Four pairs in 12 levels of a Dirac cone, with repulsive pairing

A grain has 12 twofold levels at ε₁, …, ε₁₂ = 0, 0.7, 1.5, 2.8, 6.2, 7.4, 8.2, 8.9, 9.5, 10.1, 10.5, 11. With b_i† creating a pair in level i and n_i = b_i†b_i = 0 or 1, H = Σ 2ε_i n_i − Σ G_ij b_i†b_j, where G_ij = −1 for all i and j. Bound the lowest energy E of 8 electrons that are all paired (495 states).

After allowing for any numerical error, bounds are rounded outwards (lower ones down, upper ones up). Gaps come from the printed numbers.

The best single filling of four levels gives E ≤ 10 + 4 = 14. Second-order perturbation theory lowers that by 1²/6.8 + 1²/9.2 + 1²/9.4 + 1²/10.8 + … (32 terms) ≈ 2.225, to 11.775, which the bounds below show to be under E. ⟨H⟩ is linear in the positive matrix P_ij = ⟨b_i†b_j⟩ of trace 4, and a single pair's energies are ≥ 0.33, 1.86, 3.70, 6.48, …, so E ≥ 4·0.33 = 1.32. Yang's cap of 4·9/12 = 3 on P's eigenvalues gives E ≥ 3·0.33 + 1·1.86 ≥ 2.85.

Projected BCS gives E ≤ 12.7002 and diagonalization gives E ≤ 12.6690, a gain of 1.331 on the single filling, and gaps are shares of that. Minimizing ⟨H⟩ under more and more conditions that every state obeys (⪰ 0 marks a Gram matrix) gives lower bounds:
(1) P ⪰ 0, ⟨n_i⟩ ≤ 1 and Σ⟨n_i⟩ = 4 (78 moments, 30 ms): E ≥ 9.9999, gap 201%. This optimum has |P(1,2)| = 0.42, above √((1 − ⟨n₁⟩)(1 − ⟨n₂⟩)) = √((1 − 1.00)(1 − 1.00)), which (2) forbids.
(2) Holes, ⟨b_i b_j†⟩ ⪰ 0 (78 moments, 30 ms): E ≥ 12.6578, gap 0.84%.
(3) Positive density matrices for all 66 sets of two levels (144 moments, 0.2 s): E ≥ 12.6578, no gain to these digits.
(4) ⟨n_i n_j⟩ ⪰ 0 and Σ_j ⟨n_i n_j⟩ = 4⟨n_i⟩ (144 moments, 0.2 s): E ≥ 12.6600, gap 0.68%.
(5) The 24 matrices ⟨m b_i†b_j + (1 − m) b_j b_i†⟩ ⪰ 0, with m = n_k or 1 − n_k and i, j ≠ k (144 moments, 0.3 s): E ≥ 12.6600, no gain to these digits.
(6) Both halves of (5) separately, with Σ_(k≠i,j) ⟨n_k b_i†b_j⟩ = 3 P_ij for i ≠ j (804 moments, 0.9 s): E ≥ 12.6643, gap 0.35%.
At (5), dropping (2) gives 12.6264, (3) gives 12.6578 and (4) gives 12.6578.

Some of the moments at some of these optima (uncertified), beside the trial states':
optimum | (1) | (2) | (4) | (6) | projected BCS | diagonalization
⟨n₁⟩ | 1.00 | 0.99 | 0.99 | 0.99 | 0.99 | 0.99
⟨n₂⟩ | 1.00 | 0.99 | 0.99 | 0.99 | 0.99 | 0.99
⟨n₃⟩ | 1.00 | 0.98 | 0.98 | 0.98 | 0.99 | 0.98
⟨n₄⟩ | 1.00 | 0.98 | 0.98 | 0.98 | 0.98 | 0.98
⟨n₅⟩ | 0.00 | 0.02 | 0.02 | 0.02 | 0.01 | 0.02
⟨n₆⟩ | 0.00 | 0.01 | 0.01 | 0.01 | 0.01 | 0.01
⟨n₇⟩ | 0.00 | 0.01 | 0.01 | 0.01 | 0.01 | 0.01
⟨n₈⟩ | 0.00 | 0.01 | 0.01 | 0.01 | 0.01 | 0.01
⟨n₁₂⟩ | 0.00 | 0.004 | 0.004 | 0.004 | 0.004 | 0.004
P(4,1) | −0.40 | 0.02 | 0.02 | 0.02 | 0.01 | 0.01
P(4,3) | −0.42 | 0.02 | 0.02 | 0.02 | 0.02 | 0.02
P(4,5) | 0.00 | −0.08 | −0.09 | −0.08 | −0.07 | −0.08
P(4,6) | 0.00 | −0.06 | −0.07 | −0.06 | −0.06 | −0.06
P(4,12) | 0.00 | −0.04 | −0.03 | −0.03 | −0.04 | −0.04
P's top eigenvalue | 1.65 | 1.09 | 1.09 | 1.09 | 1.08 | 1.09

So E is 12.6643 to 12.6690, with the lower bound from step (6), whose own certificate isn't printed. Other sectors are bounded by separate runs of step (6) and of the trial states. With levels 4 and 5 blocked by single electrons (energy 2.8 + 6.2) and three pairs in the rest, the total is 15.5480 to 15.5493. Breaking that pair changes the energy by 2.8790 to 2.8850, against 3.4 without interaction. With levels 3 and 5 blocked by single electrons (energy 1.5 + 6.2) and three pairs in the rest, the total is 16.8067 to 16.8086. Breaking that pair changes the energy by 4.1377 to 4.1443, against 4.7 without interaction.